Stretching zero-point energy of diiodoalumane

Consider the 3 bonds of diiodoalumane (SMILES [I][AlH][I]), leaving out all other motion: 1 and 2 are Al–I (2.476 Å, a = 1.26 Å⁻¹); 3 is Al–H (1.563 Å, a = 1.37 Å⁻¹). With Δrᵢ a bond's extension and aᵢ its Morse parameter, let xᵢ = aᵢΔrᵢ ∈ ℝ, pᵢ = −i∂/∂xᵢ and yᵢ = 1 − exp(−xᵢ). Wilson's kinetic matrix and B3LYP/def2-TZVPP force constants, rounded and without couplings under 0.4%, give symmetric matrices g and f. In cm⁻¹, H = p·gp + y·fy, with

p·gp = 1.2(p₁² + p₂²) + 32.6p₃² − 0.99p₁p₂ − 1.1(p₁p₃ + p₂p₃),
y·fy = 26600(y₁² + y₂²) + 30300y₃² + 2800y₁y₂ + 650(y₁y₃ + y₂y₃).

Bound its lowest eigenvalue E. All claims are about this model, not about experiment.

Bounds, including any figure marked "at least", are rounded outwards (lower ones down, upper ones up); within lower bounds, ε and d·η/2 are rounded up, and the bonds' energies down, while the full N is shrunk slightly. The percentages below come from the printed numbers.

Uncoupled, each bond would be a Morse oscillator with energy √(gᵢᵢfᵢᵢ) − gᵢᵢ/4, in all 2·178.362 + 985.721 = 1342.445. Since |2gᵢⱼpᵢpⱼ| ≤ ε(gᵢᵢpᵢ² + gⱼⱼpⱼ²) for ε = |gᵢⱼ|/√(gᵢᵢgⱼⱼ), and likewise for f, paying for the cross terms leaves the shares (0.499, 0.499, 0.824) of the gᵢᵢ and (0.935, 0.935, 0.976) of the fᵢᵢ. So E ≥ 2·121.88 + 884.57 = 1128.33, and with one quantum in bond 1 the next level is at least 1371.21.

Completing a square with any vector field F(x) gives p·gp ≥ div F − F·g⁻¹F. Take F = N(y − η) for a matrix N with diagonal d, so that div F = Σdᵢ(1 − yᵢ), and put η = f⁻¹d/2. What remains is a quadratic form, and

E ≥ tr N − d·η/2 whenever f − Nᵀg⁻¹N ⪰ 0.

For N = diag(120.6, 120.6, 950.7) that matrix has the pivots 11700, 9660, 0.918, and E ≥ 1191.9 − 7.68. The choice N = √(gf) makes the matrix vanish. Its trace is half the sum of the harmonic frequencies 277.3, 413.3, 1987.5, which before their rounding is at least 1339.081. It has d = (172.73, 172.73, 993.63) and η = (0.00289, 0.00289, 0.0163), whose unrounded values give d·η/2 ≤ 8.616. A rounded version that passes the test exactly is N = [172.72, −33.95, −14.51; −33.95, 172.72, −14.51; −4.24, −4.24, 993.62], which gives 1330.444.

From above, take the product of exp(−bᵢ(1 − mᵢ)xᵢ + bᵢyᵢ), with b = (148.9, 148.9, 30.49) and means ⟨y⟩ = m = (0.003, 0.003, 0.0163). Its energy is 667.03 (kinetic) + 666.89 (variances) + 8.62 (m·fm). Ritz's method multiplies it by polynomials in y. Each distance below is to the best opposite bound, 1330.4792 or 1330.4823, relative to the anharmonic correction 8.616.

method | bound | distance | time
N diagonal | ≥ 1184.22 | 1700% | 20 ms
N full (9 entries) | ≥ 1330.465 | 0.20% | 5 ms
degree 0 (1 function) | ≤ 1342.6 | 141% | 20 ms
degree 2 (10 functions) | ≤ 1330.95 | 5.5% | 20 ms
degree 4 (35 functions) | ≤ 1330.501 | 0.25% | 20 ms
degree 6 (84 functions) | ≤ 1330.4831 | 0.045% | 20 ms
degree 8 (165 functions) | ≤ 1330.4823 | 0.036% | 30 ms

Temple's inequality, with the variance 0.1210 at degree 8 and the next level's bound 1371.21, gives E ≥ 1330.4792. That beats the full N. So 1330.4792 ≤ E ≤ 1330.4823 for diiodoalumane, and the uncoupled value is too high by at least 11.

Forcing some entries of N to zero, and maximizing its trace again, shows what the 2 kinds of pair with the largest |NᵢⱼNⱼᵢ| are worth; the loss is the fall in the lower bound. Couplings are relative to the geometric mean of the diagonal, and the correlation of the y's is the Ritz state's.

pairs | bonds | in g | in f | correlation | loss
(1,2) | Al–I, Al–I | −0.413 | 0.053 | −0.245 | 68
(1,3) (2,3) | Al–I, Al–H | −0.088 | 0.011 | −0.036 | 57

For other masses, recalculate the full N, and the Ritz value at degree 8 with b and m adapted to the new g. A deuteron on bond 3 makes g₃₃ = 16.91 and 1054.813 ≤ E ≤ 1054.833.

Gaps and ratios use the printed bounds unless stated. Intermediate decimals and uncertified values are each rounded from full precision. The final lower bound is from Temple's inequality. The rounded N that is printed proves less.